A strict-correlation bound on the ground state of three electrons hopping on 6 sites of a square lattice

A finite lattice model has three spin-polarized electrons, at most one per site. The sites are A (1,0), B (2,0), C (0,1), D (1,1), E (2,1), F (3,1):

    A B
  C D E F

The Coulomb pair energy 36/r is rounded to w = 36, 25, 18, 16, 12 at squared distances r² = 1, 2, 4, 5, 9. An attraction −w to each of C, E and F (−50 on the site itself) gives the rounded site energies v = A −66, B −77, C −80, D −90, E −104, F −98. With n_i counting the particles on site i, the Hamiltonian is Ĥ = T + Σ v_i n_i + W, where W is the total repulsion and T hops with amplitude −t = −5 along the bonds AB, AD, BE, CD, DE, EF. E₀ is its lowest eigenvalue.

Bounds are rounded outwards (lower ones down, upper ones up). Gaps come from the printed numbers.

The pair energies are
   B  C  D  E  F
A 36 25 36 25 16
B    16 25 36 25
C       36 18 12
D          36 18
E             36

Upper bounds. Without hopping, the best configuration (list of occupied sites) is CEF, with repulsion 18 + 12 + 36 = 66 and site energy −282, so E₀ ≤ −216. A trial vector from diagonalizing 20 states gives E₀ ≤ −220.926, with ⟨n⟩ = A 0.01, B 0.12, C 0.90, D 0.16, E 0.81, F 0.99 (rounding makes them total 2.99). Gaps are relative to the 4.926 that hopping gains.

Lower bounds. For any potential u, Ĥ = (T + Σ (v_i + u_i) n_i) + (W − Σ u_i n_i). The first part describes free fermions, and is at least the sum of its lowest filled levels, which are rounded down here. The second is classical, and is at least its minimum over the 20 configurations.
1. Take u = 0. The filled levels sum to −108.660 − 96.409 − 90.871 = −295.940. The classical minimum is 53, at ACF (tied with BCF). So E₀ ≥ −242.940 (gap 447%).
2. Take u = −v, which leaves bare hopping. The filled levels sum to −11.235 − 4.010 − 2.775 = −18.020. The classical minimum is 66 − 282 = −216, at CEF. So E₀ ≥ −234.020 (gap 266%).
3. Take the mean field of the trial occupations, Σ_{j≠i} w_ij ⟨n_j⟩, rounded and shifted: u = (35, 39, 0, 49, 28, 12). The filled levels sum to −88.241 − 80.690 − 75.067 = −243.998. The classical minimum is 68 − 100 = −32, at BDF. So E₀ ≥ −275.998 (gap 1118%).
4. Maximize over u, which is Kohn–Sham theory with the strictly correlated functional, and round: u = (4, 2, 0, 18, 18, 2). The filled levels sum to −98.439 − 87.696 − 81.823 = −267.958. The classical minimum is 68 − 22 = 46, at ACE (tied with ADF, BDF, CDF and CEF). So E₀ ≥ −221.958 (gap 21%).

Before u is rounded, mixtures of the free ground states and of the classical minima share one density, A 0.02, B 0.16, C 0.83, D 0.22, E 0.78, F 0.99 (uncertified). The determinant of the filled levels is itself a trial state, with energy at most −220.5. The gap of 1.032 has two sources: the trial vector lies 0.244 above step 4's sum of levels and 0.788 above its classical minimum. Eight of the vector's likeliest configurations are
configuration | repulsion W | Σu | W − Σu above its minimum | probability
CEF | 18 + 12 + 36 = 66 | 20 | 0 | 0.726
BCF | 16 + 25 + 12 = 53 | 4 | 3 | 0.093
DEF | 36 + 18 + 36 = 90 | 38 | 6 | 0.074
CDF | 36 + 12 + 18 = 66 | 20 | 0 | 0.069
BDF | 25 + 25 + 18 = 68 | 22 | 0 | 0.019
ACF | 25 + 16 + 12 = 53 | 6 | 1 | 0.011
BCE | 16 + 36 + 18 = 70 | 20 | 4 | 0.0035
AEF | 25 + 16 + 36 = 77 | 24 | 7 | 0.0017

Changing the hopping, with u optimized anew and each gap relative to that hopping's gain:
t | E₀ ≥, with u = 0 | E₀ ≥, best u | E₀ ≤ | gap
1 | −239.2 | −216.280 | −216.213 | 31%
2 | −239.7 | −217.090 | −216.844 | 29%
5 | −243.0 | −221.958 | −220.926 | 21%
8 | −248.1 | −229.06 | −227.41 | 14%
20 | −281.2 | −266.17 | −263.30 | 6.1%
80 | −493.8 | −478.95 | −473.89 | 2.0%